Casimir bounds for Ni₈ as a triple cubane

All 8 sites are Ni²⁺ (s = 1). H = Σ J Sᵢ·Sⱼ over 16 bonds (model values, cm⁻¹):
J = 12 on 1–2, 3–4, 5–6, 7–8
J = 10 on 1–3, 1–4, 2–3, 2–4, 3–5, 3–6, 4–5, 4–6, 5–7, 5–8, 6–7, 6–8
Bound E₀, the lowest of its 6561 energies, by splitting H into solvable pieces.

Bounds are rounded outwards (lower ones down, upper ones up). Gaps, the slack and its shares come from the printed numbers.

If H is a sum of pieces, E₀ is at least the sum of their lowest eigenvalues. S(A) sums the spins on the sites A, so S(A)² = Σ s(s+1) + 2Σ Sᵢ·Sⱼ. Two such spins of sizes a and b, coupled to c (written a ⊗ b → c), have S(A)·S(B) = [c(c+1) − a(a+1) − b(b+1)]/2. Images are under the 32 symmetries generated by (7 8), (5 6), (3 4), (1 2) and (1 7)(2 8)(3 5)(4 6).

Minimizing each bond, E₀ ≥ −4×12×1×(1 + 1) − 12×10×1×(1 + 1) = −336. That would need S₃·S(1,2,4,5,6) = −5×2 = −10, below its minimum −6.

A star is a site with some of its neighbours. A linear program shares the couplings among stars:
  4 S₃·S(1,2,4,5,6) ≥ −4×1×(5 + 1) = −24; likewise S₄·S(1,2,3,5,6), S₅·S(3,4,6,7,8) and S₆·S(3,4,5,7,8)
  6 S₁·S(2,3,4) ≥ −6×1×(3 + 1) = −24; likewise S₂·S(1,3,4), S₇·S(5,6,8) and S₈·S(5,6,7)
  S₃·S(4,5) ≥ −1×(2 + 1) = −3 [8 images]
Pairs in several pieces get their full J: 2×6 = 12 on 1–2; 6 + 4 = 10 on 1–3; 2×4 + 4×1 = 12 on 3–4; 2×4 + 2×1 = 10 on 3–5 (and pairs equivalent by symmetry). So E₀ ≥ −4×24 − 4×24 − 8×3 = −216. No weights do better: ⟨Sᵢ·Sⱼ⟩ = −2 on 1–2, 3–4, 5–6, 7–8; −1 on 1–3, 1–4, 2–3, 2–4, 3–5, 3–6, 4–5, 4–6, 5–7, 5–8, 6–7, 6–8 obeys all such inequalities at this energy. But it makes S(1,2,3,4)² = 8 + 2×(−2×2 − 4×1) = −8, below its minimum 0.

Adding triangles and tetrahedra:
  3 S(1,2,3,4)² ≥ 0; likewise S(5,6,7,8)²
  S₃·S(1,5,6) ≥ −1×(3 + 1) = −4 [8 images]
  3 S(3,4,5,6)² ≥ 0
  1.5 S(1,2,3)² ≥ 0; likewise S(1,2,4)², S(5,7,8)² and S(6,7,8)²
Pairs in several pieces get their full J: 6 + 2×3 = 12 on 1–2; 6 + 3 + 1 = 10 on 1–3; 2×6 = 12 on 3–4; 6 + 4×1 = 10 on 3–5 (and pairs equivalent by symmetry). Subtract the squares' s(s+1) terms, 54×2 = 108. So E₀ ≥ −8×4 − 108 = −140. Bicliques such as S(3,4)·S(1,2,5,6) gain nothing.

S(A)², S(B)² and S(A)·S(B) commute, so mixed pieces are solvable too, bonded or not:
  5 S(3,4)·S(1,2,5,6) + 3.4 S(3,4)² + 1.2 S(1,2,5,6)² is least at 2 ⊗ 4 → 2: 5×(−10) + 3.4×6 + 1.2×20 = −5.6 [2 images]
  5 S(1,2)·S(3,4) + 3.6 S(1,2)² + 1.4 S(3,4)² is least at 2 ⊗ 2 → 0: 5×(−6) + 3.6×6 + 1.4×6 = 0 [2 images]
  −2.4 S(1,2)·S(5,6) + 1.2 S(1,2)² is least at 2 ⊗ 2 → 4: −2.4×4 + 1.2×6 = −2.4 [2 images]
Pairs in several pieces get their full J: 7.2 + 2×2.4 = 12 on 1–2; 2×5 = 10 on 1–3, 3–5; 2.4 − 2.4 = 0 on 1–5; 6.8 + 2.8 + 2.4 = 12 on 3–4 (and pairs equivalent by symmetry). Subtract the squares' s(s+1) terms, 48×2 = 96. So E₀ ≥ −2×5.6 − 2×2.4 − 96 = −112.

Any state's mean energy bounds E₀ from above. A collinear state with 3, 4, 7, 8 down frustrates 1–2, 3–4, 5–6, 7–8 and gives −12×10 + 4×12 = −72. In a coupled state Sᵢ acts as gᵢS(A) (projection theorem), with g = 1 at first. Joining A to B adds the energy K times the product S(A)·S(B), where K = Σ J gᵢgⱼ over the bonds between them:
  Align S(3,4) to 2: g = 1/2, inner bonds 12×1 = 12.
  Align S(5,6) to 2: g = 1/2, inner bonds 12×1 = 12.
  S₁ with S₂, 1 ⊗ 1 → 1: product (2 − 2 − 2)/2 = −1, K = 12, energy −12; g scales by 1/2 and 1/2.
  S(1,2) with S(5,6), 1 ⊗ 2 → 3: product (12 − 2 − 6)/2 = 2, K = 0, energy 0; g scales by (2 + 2)/12 = 1/3 and 2/3.
  S₇ with S₈, 1 ⊗ 1 → 1: product (2 − 2 − 2)/2 = −1, K = 12, energy −12; g scales by 1/2 and 1/2.
  S(1,2,5,6) with S(7,8), 3 ⊗ 1 → 2: product (6 − 12 − 2)/2 = −4, K = 4×10×(1/3)×(1/2) = 20/3, energy −80/3; g scales by (12 − 4)/6 = 4/3 and −1/3.
  S(1,2,5,6,7,8) with S(3,4), 2 ⊗ 2 → 0: product (0 − 6 − 6)/2 = −6, K = 4×10×(2/9)×(1/2) + 4×10×(4/9)×(1/2) = 40/3, energy −80.
So E₀ ≤ 2×12 − 2×12 − 80/3 − 80 = −320/3, with S = 0.

method | certified E₀ | relative gap to −107.95
16 bonds | ≥ −336.00 | 211%
+ 120 stars | ≥ −216.00 | 100%
+ 15 triangles and tetrahedra | ≥ −140.00 | 30%
+ 27 bicliques | ≥ −140.00 | 30%
6 pieces as above | ≥ −112.00 | 3.8%
SDP, ⟨O†O⟩ ≥ 0 for O linear in the spins (6 moments, <0.1 s) | ≥ −146.67 | 36%
SDP, O quadratic (53 moments, 0.1 s) | ≥ −110.11 | 2.0%
collinear | ≤ −72.00 | 33%
coupled | ≤ −106.66 | 1.2%
diagonalization (blocks ≤ 280, <0.1 s) | −107.96 to −107.95 | 0

Uncertified ⟨Sᵢ·Sⱼ⟩, averaged over images, in the ground state (coupled state in brackets): −1.000 (−1.000) on 1–2, −0.719 (−0.667) on 1–3, 1.000 (1.000) on 3–4, −1.261 (−1.333) on 3–5. The last split's slack, −107.95 + 112 = 4.05, divides among its pieces by how far their means in that state (from unrounded correlations) exceed their minima:
piece | mean | minimum | share with images
5 S(1,2)·S(3,4) + 3.6 S(1,2)² + 1.4 S(3,4)² | 1.22 | 0 | 60%
5 S(3,4)·S(1,2,5,6) + 3.4 S(3,4)² + 1.2 S(1,2,5,6)² | −4.99 | −5.6 | 30%
−2.4 S(1,2)·S(5,6) + 1.2 S(1,2)² | −2.21 | −2.4 | 9%
Rounding makes the shares total 99%.

Diagonalization finds S = 0 for the ground state. It puts other total spins, led by 1, above −103.21, so at least 4.74 cm⁻¹ higher.